Lowest level of an octomino with free and hard walls

A · · ·
B C D E
F G · H

In the union of these 8 unit squares, a particle has the energy ∫|∇ψ|² + ∮αψ², so that ∂ψ/∂n + αψ = 0 on the boundary. Here α = ∞ (hard, ψ = 0) along the bottom of FG and the bottom of H; and α = 0 (free, or Neumann) on every other wall. Bound the lowest eigenvalue λ, in the continuum. Where is the coarse lower bound's slack?

Bounds are rounded outwards (lower ones down, upper ones up). Gaps come from the printed bounds.

Along a straight run of squares, the energy per unit probability is at least the lowest level of an interval with the same length and end coefficients.

direction | runs | length | α at the ends | level ≥
along x | A, H | 1 | 0, 0 | 0
along x | BCDE | 4 | 0, 0 | 0
along x | FG | 2 | 0, 0 | 0
along y | ABF | 3 | 0, ∞ | 0.2741
along y | CG, EH | 2 | 0, ∞ | 0.6168
along y | D | 1 | 0, 0 | 0

No square's two runs are cheaper than D's, so slicing gives only λ ≥ 0.

From above, try a piecewise bilinear ψ with these corner values:

19 19  ·  ·  ·
16 15 11 10  9
 9  9  9  8  6
 0  0  0  0  0

Summed over A to H, ∫|∇ψ|² = (76 + 256 + 136 + 30 + 52 + 486 + 486 + 304)/6 = 913/3 and ∫ψ² = (10750 + 5530 + 4420 + 3264 + 2476 + 972 + 972 + 592)/36 = 7244/9. So λ ≤ 2739/7244 ≤ 0.3782.

Hersch's method gives each shared edge its own number p, and adds p∫ψ² over that edge to the energy on one side and −p∫ψ² on the other, which changes nothing in total. Each square then separates into intervals with these Robin coefficients at their ends (α at walls), and λ is at least the lowest square's level. The table gives each interval's two coefficients and its ground state, with rounded constants and coordinates measured within the square, and adds up the exact levels, each rounded down.

square | x ends: ground state | y ends: ground state | level ≥
A | (0, 0): 1 | (0.392, 0): cos(0.588(1−y)) | 0.3457
B | (0, 0.23): cos(0.462x) | (0.9, −0.392): sin(0.364y + 0.38) | 0.2134 + 0.1325 = 0.3459
C | (−0.23, −0.072): cosh(0.563(1−x) − 0.13) | (0.862, 0): cos(0.814(1−y)) | −0.3167 + 0.6626 = 0.3459
D | (0.072, 0.296): cos(0.588x − 0.12) | (0, 0): 1 | 0.3458
E | (−0.296, 0): cosh(0.572(1−x)) | (0.882, 0): cos(0.821(1−y)) | −0.3277 + 0.6742 = 0.3465
F | (0, 0.055): cos(0.232x) | (∞, −0.9): sin(0.542y) | 0.0540 + 0.2940 = 0.3480
G | (−0.055, 0): cosh(0.237(1−x)) | (∞, −0.862): sin(0.635y) | −0.0561 + 0.4027 = 0.3466
H | (0, 0): 1 | (∞, −0.882): sin(0.588y) | 0.3457

Hence λ ≥ 0.3457, set by A and H. Subdividing tightens this. Each row below uses the optimal p on its grid for the lower bound, and Rayleigh–Ritz with piecewise biquadratic functions for the upper one. Graded parts grow as 1:3:5:… from both ends.

parts per side | numbers p | functions | lower | upper | gap/upper | time
1 | 8 | 41 | 0.3460 | 0.3563 | 2.9% | 5 ms
2 equal | 48 | 147 | 0.3505 | 0.3552 | 1.3% | 10 ms
4 graded | 224 | 551 | 0.3531 | 0.3545 | 0.39% | 20 ms
8 graded | 960 | 2127 | 0.35401 | 0.35436 | 0.099% | 90 ms
16 graded | 3968 | 8351 | 0.354244 | 0.354332 | 0.025% | 0.4 s

With undivided squares, the best p makes all 8 levels equal, and their Lagrange multipliers act as probabilities. On the best trial state the 8 inequalities have a total slack of 0.354332 − 0.3460 ≈ 0.0083. The shares, uncertified, are:

square | multiplier | trial probability | slack
A | 37.9% | 37.5% | 8.4%
B | 18.5% | 18.7% | 8.4%
C | 14.0% | 14.2% | 27.1%
D | 12.9% | 12.6% | 38.1%
E | 8.9% | 8.8% | 10.5%
F | 3.1% | 3.2% | 0.1%
G | 2.9% | 3.0% | 1.6%
H | 1.8% | 2.0% | 5.8%